Masses 1, 5 and 5 with charges 2, 1 and 3 in a 3D trap, at coupling 0.2

In the 3D continuum (ħ = 1), with no exchange symmetry imposed,
H = p₁²/2 + p₂²/10 + p₃²/10 + r₁² + r₂²/2 + 3r₃²/2 + 0.4/r₁₂ + 1.2/r₁₃ + 0.6/r₂₃.
Bound the lowest energy E.

Final and intermediate bounds are rounded outwards (lower ones down, upper ones up), with their coefficients rounded in the safe direction. Gaps come from the printed bounds.

1. No repulsion. Dropping the positive repulsion leaves independent oscillators, so E ≥ (3/2)(√2 + √5/5 + √15/5) ≥ 3.954.

2. Tangents. By convexity in r², g/r ≥ 3g/(2d) − gr²/(2d³):
d = 1.5: 0.4/r₁₂ ≥ 0.4 − 0.119r₁₂²/2
d = 1.4: 1.2/r₁₃ ≥ 1.2857 − 0.438r₁₃²/2
d = 1.2: 0.6/r₂₃ ≥ 0.75 − 0.348r₂₃²/2
The potential is then at least 2.4357 + Σ Kᵢⱼrᵢ·rⱼ/2, with K = [1.443, 0.119, 0.438; 0.119, 0.533, 0.348; 0.438, 0.348, 2.214].

3. A sum of squares. For symmetric B and the mass matrix M, Σ ‖(∇ⱼ + (Br)ⱼ)ψ‖²/(2mⱼ) ≥ 0 says that the kinetic energy plus r·BM⁻¹Br/2 is at least (3/2)Σ Bᵢᵢ/mᵢ. B = [1.19, 0.07, 0.23; 0.07, 1.58, 0.34; 0.23, 0.34, 3.26] leaves
K − BM⁻¹B = [0.01534, −0.00206, 0.00958; −0.00206, 0.0057, 0.00278; 0.00958, 0.00278, 0.01246],
which is diagonally dominant, hence nonnegative. Dropping it, E ≥ 2.4357 + (3/2)(1.19 + 1.58/5 + 3.26/5) ≥ 5.672.

4. A Gaussian trial state. In exp(−r·Cr/20), ⟨pᵢ²⟩ = 0.15Cᵢᵢ, and each Cartesian component has the covariance 5C⁻¹. A component of rᵢⱼ has the variance σ² = 5(C⁻¹ᵢᵢ + C⁻¹ⱼⱼ − 2C⁻¹ᵢⱼ), and ⟨1/rᵢⱼ⟩ = √(2/π)/σ. Take C = [11, 1, 3; 1, 15, 4; 3, 4, 31], whose leading minors are 11, 164, 4797, with C⁻¹ = [449, −19, −41; −19, 332, −41; −41, −41, 164]/4797.
Kinetic energy: 0.075(11 + 15/5 + 31/5) = 1.515
Trap: (15/2)(2·449 + 332 + 3·164)/4797 ≤ 2.6924
Repulsion: √(1918.8/π)·(0.4/√819 + 1.2/√695 + 0.6/√578) ≤ 2.0872
So E ≤ 1.515 + 2.6924 + 2.0872 ≤ 6.295.

Result: 5.672 ≤ E ≤ 6.295. The gap is 26.6% of the trial energy's rise above step 1, 2.341.

Second case. With no exchange symmetry imposed,
H = p₁²/2 + p₂²/10 + p₃²/10 + r₁² + r₂²/2 + 3r₃²/2 + 1/r₁₂ + 3/r₁₃ + 1.5/r₂₃.

1. No repulsion. As in the last case.

2. Tangents. By convexity in r², g/r ≥ 3g/(2d) − gr²/(2d³):
d = 1.7: 1/r₁₂ ≥ 0.8823 − 0.204r₁₂²/2
d = 1.6: 3/r₁₃ ≥ 2.8125 − 0.733r₁₃²/2
d = 1.5: 1.5/r₂₃ ≥ 1.5 − 0.445r₂₃²/2
The potential is then at least 5.1948 + Σ Kᵢⱼrᵢ·rⱼ/2, with K = [1.063, 0.204, 0.733; 0.204, 0.351, 0.445; 0.733, 0.445, 1.822].

3. A sum of squares. B = [1, 0.13, 0.46; 0.13, 1.18, 0.49; 0.46, 0.49, 2.78] leaves
K − BM⁻¹B = [0.0173, −0.00176, 0.0045; −0.00176, 0.0076, −0.00288; 0.0045, −0.00288, 0.0167],
which is diagonally dominant, hence nonnegative. Dropping it, E ≥ 5.1948 + (3/2)(1 + 1.18/5 + 2.78/5) ≥ 7.882.

4. A Gaussian trial state. Take C = [10, 1, 5; 1, 11, 5; 5, 5, 27], whose leading minors are 10, 109, 2468, with C⁻¹ = [272, −2, −50; −2, 245, −45; −50, −45, 109]/2468.
Kinetic energy: 0.075(10 + 11/5 + 27/5) = 1.32
Trap: (15/2)(2·272 + 245 + 3·109)/2468 ≤ 3.3915
Repulsion: √(987.2/π)·(1/√521 + 3/√481 + 1.5/√444) ≤ 4.4634
So E ≤ 1.32 + 3.3915 + 4.4634 ≤ 9.175.

Result: 7.882 ≤ E ≤ 9.175. The gap is 24.8% of the trial energy's rise above step 1, 5.221.

Third case. With no exchange symmetry imposed,
H = p₁²/2 + p₂²/10 + p₃²/10 + r₁² + r₂²/2 + 3r₃²/2 + 2/r₁₂ + 6/r₁₃ + 3/r₂₃.

1. No repulsion. Dropping the positive repulsion leaves independent oscillators, so E ≥ (3/2)(√2 + √5/5 + √15/5) ≥ 3.95.

2. Tangents. By convexity in r², g/r ≥ 3g/(2d) − gr²/(2d³):
d = 2: 2/r₁₂ ≥ 1.5 − 0.25r₁₂²/2
d = 2: 6/r₁₃ ≥ 4.5 − 0.75r₁₃²/2
d = 1.8: 3/r₂₃ ≥ 2.5 − 0.515r₂₃²/2
The potential is then at least 8.5 + Σ Kᵢⱼrᵢ·rⱼ/2, with K = [1, 0.25, 0.75; 0.25, 0.235, 0.515; 0.75, 0.515, 1.735].

3. A sum of squares. B = [0.96, 0.17, 0.49; 0.17, 0.74, 0.64; 0.49, 0.64, 2.64] leaves
K − BM⁻¹B = [0.0246, −0.00108, −0.00088; −0.00108, 0.01466, −0.00094; −0.00088, −0.00094, 0.01906],
which is diagonally dominant, hence nonnegative. Dropping it, E ≥ 8.5 + (3/2)(0.96 + 0.74/5 + 2.64/5) ≥ 10.95.

4. A Gaussian trial state. Take C = [9, 2, 7; 2, 8, 6; 7, 6, 24], whose leading minors are 9, 68, 1084, with C⁻¹ = [156, −6, −44; −6, 167, −40; −44, −40, 68]/1084.
Kinetic energy: 0.075(9 + 8/5 + 24/5) = 1.155
Trap: (15/2)(2·156 + 167 + 3·68)/1084 ≤ 4.726
Repulsion: √(433.6/π)·(2/√335 + 6/√312 + 3/√315) ≤ 7.261
So E ≤ 1.155 + 4.726 + 7.261 ≤ 13.15.

Result: 10.95 ≤ E ≤ 13.15. The gap is 23.9% of the trial energy's rise above step 1, 9.2.